When does the well r e^(−r) + r e^(−4r) first bind in the s wave? Pointwise and averaged bounds

Take H = −∇² − g v(r) (ħ = 1, mass ½) in the continuum in three dimensions, with v(r) = r e^(−r) + r e^(−4r). Bound states with ℓ = 0 appear at g = g₁, g₂, …. Write the radial function at zero energy as f/r, and bound g₁ by iterating from f₀ = 1 − e^(−2r). Compare the start 1 − e^(−3r), and the case of v multiplied by e^(−r).

Bounds are rounded outwards (lower ones down, upper ones up), and Temple's parameter ρ is rounded down. Errors and gaps come from the printed numbers.

Let h = Gf be the bounded solution of −h″ = v f with h(0) = 0. G has a positive kernel and eigenvalues 1/gⱼ, so g₁ lies between the extremes of f/Gf for any positive f (Collatz–Wielandt). Put fₙ₊₁ = Gfₙ.

v f₀ = r e^(−r) − r e^(−3r) + r e^(−4r) − r e^(−6r)
f₁ = 187/96 − (2 + r)e^(−r) + (2/27 + r/9)e^(−3r) − (1/32 + r/16)e^(−4r) + (1/108 + r/36)e^(−6r)
f₀/f₁ has its minimum 1/(187/96) = 96/187 ≈ 0.51337 at r = ∞, and has its maximum, from the slopes, 2/(133/144) = 288/133 ≈ 2.1654 at r = 0. Then f₂, f₃ and f₄ are found in the same way, but not written out.

G is symmetric, so aᵢ₊ⱼ = ∫₀^∞ v fᵢ fⱼ dr depends only on i + j, and each aₖ/aₖ₊₁ is a Rayleigh quotient above g₁.
a₀ = 1 − 2/9 + 1/16 + 1/25 − 1/18 + 1/64 = 12101/14400 ≈ 0.8403472
a₁ ≈ 1.1606398, a₀/a₁ ≈ 0.7240379
a₂ ≈ 1.7107594, a₁/a₂ ≈ 0.6784354
a₃ ≈ 2.5448424, a₂/a₃ ≈ 0.6722457
a₄ ≈ 3.7908472, a₃/a₄ ≈ 0.6713123

Temple's inequality needs a number ρ ≤ g₂. Here Tr G = ∫ r v dr = 65/32 = 2.03125, so g₁ ≤ a₁/a₂ ≤ 0.6785 gives g₂ ≥ 1/(65/32 − 1/0.6785) ≥ 1.79. With ρ = 1.79, g₁ ≥ (ρaₖ₊₁ − aₖ)/(ρaₖ₊₂ − aₖ₊₁) if the numerator is positive, and k = 0 gives about 1.23720/1.90162. The row for fₙ gives the extremes of fₙ₋₁/fₙ, and then Temple's lower and Rayleigh's upper bound from the unrounded moments up to a₂ₙ, each pair with its relative gap.

iterate | least ratio | greatest | gap/g₁ | Temple | Rayleigh | gap/g₁
f₁ | 0.513 | 2.17 | 247% | 0.650 | 0.6785 | 4.2%
f₂ | 0.639 | 0.751 | 17% | 0.67075 | 0.67132 | 0.085%
f₃ | 0.6655 | 0.6810 | 2.3% | 0.6711291 | 0.6711431 | 0.0021%
f₄ | 0.67020 | 0.6726 | 0.36% | 0.67113840 | 0.67113876 | 0.000054%

A validated node count gives 0.671138644 < g₁ < 0.671138645, and g₂ ≈ 4.195. Measured from the middle of that interval, the last step divided the least ratio's error by 6.0 and Rayleigh's by 39. Knowing g₂ ≥ 4.19 would raise Temple's bound at f₂ to 0.6711342, and cut its error from 0.058% to 0.00066%.

Starting instead from f₀ = 1 − e^(−3r):
v f₀ = r e^(−r) − r e^(−7r)
f₁ = 684/343 − (2 + r)e^(−r) + (2/343 + r/49)e^(−7r)
f₀/f₁ has its minimum 1/(684/343) = 343/684 ≈ 0.50146 at r = ∞, and has its maximum, from the slopes, 3/(48/49) = 49/16 = 3.0625 at r = 0. Then f₂ is found in the same way, but not written out.
a₀ = 1 − 1/16 − 1/49 + 1/100 = 18171/19600 ≈ 0.9270918
a₁ = 684/343 − 1/2 − 1/4 − 684/16807 + 43/1372 + 25/6272 − 1/33614 − 1/67228 = 2664927/2151296 ≈ 1.238754, a₀/a₁ = 1846712/2467525 ≈ 0.7484066
a₂ ≈ 1.8188467, a₁/a₂ ≈ 0.6810658
So a₁/a₂ gives g₁ ≤ 0.6811, an error of 1.5% instead of 1.1%, and f₁/f₂ lies between 0.636 and 0.770, a gap of 20% instead of 17%.

For v multiplied by e^(−r), from f₀ = 1 − e^(−2r):
v f₀ = r e^(−2r) − r e^(−4r) + r e^(−5r) − r e^(−7r)
f₁ = 314077/1372000 − (1/4 + r/4)e^(−2r) + (1/32 + r/16)e^(−4r) − (2/125 + r/25)e^(−5r) + (2/343 + r/49)e^(−7r)
f₀/f₁ has its minimum 1/(314077/1372000) = 1372000/314077 ≈ 4.3684 at r = ∞, and has its maximum, from the slopes, 2/(4059/19600) = 39200/4059 ≈ 9.6576 at r = 0. Then f₂ is found in the same way, but not written out.
a₀ = 1/4 − 1/8 + 1/25 + 1/36 − 2/49 + 1/81 = 130427/793800 ≈ 0.1643071
a₁ ≈ 0.0310945085, a₀/a₁ ≈ 5.284121
a₂ ≈ 0.00599935462, a₁/a₂ ≈ 5.182976
a₃ ≈ 0.00116096524, a₂/a₃ ≈ 5.167557
a₄ ≈ 0.000224771889, a₃/a₄ ≈ 5.165082
Tr G = 133/500 = 0.266 and g₁ ≤ a₁/a₂ ≤ 5.183 allow ρ = 13.6. Temple's quotient at f₂ is about 0.00978977/0.00189593, so the moments give 5.1635 ≤ g₁ ≤ 5.16509, while f₁/f₂ lies between 5.01 and 5.49. These gaps are 0.031% and 9.3% of the node count's g₁ ≈ 5.165.